Onsager's lower bound for Bk¹⁷⁺

The berkelium ion Bk¹⁷⁺ has 80 electrons and a fixed nucleus, with H = Σᵢ(−½∇ᵢ² − 97/rᵢ) + W (continuum, nonrelativistic, atomic units), where W sums 1/rᵢⱼ over 3160 pairs. Bound its lowest energy E by replacing W with a one-electron potential.

Bounds are rounded outwards (lower ones down, upper ones up). Gaps and percentages come from the printed numbers.

The Hartree–Fock determinant [Xe] 4f¹⁴ 5d¹⁰ 5f² ³H gives E ≤ −29016. Its repulsion, 9837, is a spherical Hartree energy of 10296 less X = 459 for exchange and self-interaction. Dropping W leaves hydrogenic shells with 2, 8, 18, 32 and 20 electrons, so E ≥ −97²(2/2 + 8/8 + 18/18 + 32/32 + 20/50) ≥ −41400.

Smear each electron into a unit cloud ∝ exp(−|x − xᵢ|²/s²). By Newton's theorem two clouds repel by at most 1/rᵢⱼ, and the 80 clouds minus any screening charge σ have positive Coulomb energy, a square that we drop. If σ is a sum of Gaussians with charges q and radii a,

W ≥ Σᵢu(rᵢ) − D,  u(r) = Σq erf(r/√(a² + s²))/r − 1/(√(2π)s),  D = ΣΣqq′/√(π(a² + a′²)).

The electrons are now independent, so E is at least the sum of the 80 lowest levels of −½∇² − 97/r + u, less D. One Gaussian, with q = 64.7, a = 0.19 and s = 0.051, makes u = 64.7 erf(r/√0.038701)/r − 1/(0.051√(2π)) and D = 64.7²/(0.19√(2π)) ≤ 8789.52. Sturm counts bound the levels from below, per electron: 1s² −4342.24, 2s² −826.50, 2p⁶ −822.70, 3s² −220.01, 3p⁶ −213.41, 3d¹⁰ −199.21, 4s² −78.33, 4p⁶ −73.52, 4d¹⁰ −63.21, 4f¹⁴ −45.87, 5s² −44.81, 5p⁶ −42.75, 5d¹⁰ −38.60, 5f² −32.14, so E ≥ −21654.72 − 8789.52 ≥ −30445.

Mean radii run from 0.016 to 0.86, so let each electron take, at each r, the allowed s that makes u largest. Each row refits the parameters (the first four rows start from the later ones), and its gap is measured from −29016.

Gaussians in σ | total charge | allowed widths | E ≥ | gap | gap/X | seconds
1 | 64.7 | 0.051 | −30445 | 1429 | 3.11 | 0.8
5 | 79.92 | 0.04 | −29924 | 908 | 1.98 | 1
4 | 80.2 | 0.024, 0.08 | −29619 | 603 | 1.31 | 1
5 | 79.91 | 0.018, 0.044, 0.11 | −29543 | 527 | 1.15 | 2
1 | 63.8 | all | −30192 | 1176 | 2.56 | 0.6
2 | 74.7 | all | −29544 | 528 | 1.15 | 0.9
3 | 78.4 | all | −29475 | 459 | 1.00 | 2
4 | 79.6 | all | −29462 | 446 | 0.972 | 3
5 | 79.9 | all | −29460 | 444 | 0.967 | 3

Of the first row's gap, more Gaussians alone remove 36%, free widths alone 18%, and both 69%.

With the single width 0.04, (q, a) = (0.72, 0.042), (4.6, 0.049), (14.4, 0.093), (33.8, 0.24), (26.4, 0.61) gives D ≤ 9758.04 and, per electron, the lower bounds 1s² −4256.84, 2s² −772.41, 2p⁶ −760.54, 3s² −209.95, 3p⁶ −200.42, 3d¹⁰ −178.87, 4s² −68.81, 4p⁶ −63.92, 4d¹⁰ −53.81, 4f¹⁴ −39.12, 5s² −30.92, 5p⁶ −28.89, 5d¹⁰ −25.02, 6s² −20.31, so E ≥ −20165.78 − 9758.04 ≥ −29924.

The last row's (q, a) = (1.5, 0.014), (5.2, 0.039), (14, 0.096), (32.3, 0.24), (26.9, 0.59) gives D ≤ 10203.23 (the unrounded sum of self-energies near 64.1, 277, 815, 1734, 489 and cross terms near 212, 244, 227, 77.1, 793, 779, 267, 1974, 711, 1539). At a few radii, with one term for each Gaussian and the smeared electron's self-energy last, adding the terms as rounded:

r | best s | u(r) | screened charge 97 − ru
0.01 | 0.011 | 86 + 142 + 163 + 152 + 51 − 36 = 558 | 91.4
0.03 | 0.016 | 48 + 119 + 157 + 151 + 51 − 25 = 501 | 82.0
0.1 | 0.035 | 15.0 + 51.6 + 116.7 + 142.2 + 50.9 − 11.4 = 365.0 | 60.5
0.3 | 0.083 | 5.0 + 17.3 + 46.6 + 97.5 + 46.9 − 4.8 = 208.5 | 34.5
1 | 0.32 | 1.50 + 5.20 + 14.00 + 32.29 + 25.96 − 1.25 = 77.70 | 19.3

Its lowest levels, beside those of the bare nucleus:

subshell | electrons | −97²/2n² | level ≥ | running sum
1s | 2 | −4705 | −4162.97 | −8325.94
2s | 2 | −1176 | −745.64 | −9817.22
2p | 6 | −1176 | −724.91 | −14166.68
3s | 2 | −523 | −202.69 | −14572.06
3p | 6 | −523 | −192.07 | −15724.48
3d | 10 | −523 | −171.76 | −17442.08
4s | 2 | −294 | −62.91 | −17567.90
4p | 6 | −294 | −57.82 | −17914.82
4d | 10 | −294 | −48.15 | −18396.32
4f | 14 | −294 | −34.63 | −18881.14
5s | 2 | −188 | −23.52 | −18928.18
5p | 6 | −188 | −21.37 | −19056.40
5d | 10 | −188 | −17.48 | −19231.20
5f | 2 | −188 | −12.57 | −19256.34

So E ≥ −19256.34 − 10203.23 ≥ −29460, and the gap of 444 is 1.5% of the upper bound's size and 4.5% of the repulsion. Deleting each Gaussian in turn, without refitting, costs 59, 342, 1135, 2220 and 538.

Evaluating each step in the determinant splits the gap (uncertified):

source | first row | last row
smearing | 594 | 192
square: clouds about their spherical mean | 340 | 247
square: that mean minus σ | 412 | 2
the rest: orbital relaxation, mesh and rounding | 83 | 3

The hole energy, u minus the potential of σ, stands in for exchange. Per electron:

orbital | ⟨r⟩ | s there | exchange | hole energy | ratio
1s | 0.016 | 0.012 | −34.2 | −52.7 | 1.5
2s | 0.065 | 0.026 | −14.4 | −25.0 | 1.7
2p | 0.055 | 0.024 | −14.3 | −27.7 | 1.9
3s | 0.16 | 0.050 | −7.48 | −13.5 | 1.8
3p | 0.15 | 0.048 | −7.35 | −14.3 | 1.9
3d | 0.13 | 0.043 | −7.21 | −15.1 | 2.1
4s | 0.34 | 0.094 | −4.08 | −7.40 | 1.8
4p | 0.34 | 0.094 | −3.93 | −7.52 | 1.9
4d | 0.33 | 0.091 | −3.67 | −7.57 | 2.1
4f | 0.31 | 0.086 | −3.25 | −7.52 | 2.3
5s | 0.68 | 0.20 | −1.88 | −3.61 | 1.9
5p | 0.70 | 0.21 | −1.73 | −3.53 | 2.0
5d | 0.75 | 0.22 | −1.41 | −3.28 | 2.3
5f | 0.86 | 0.26 | −1.15 | −2.77 | 2.4

Summed over the determinant's electrons, hole energies overshoot exchange by 37, 102, 133, 127 and 36 in shells n = 1, 2, 3, 4 and 5. The gap is 38 times the 5f orbital's binding energy, 11.8, far too coarse for ionization energies.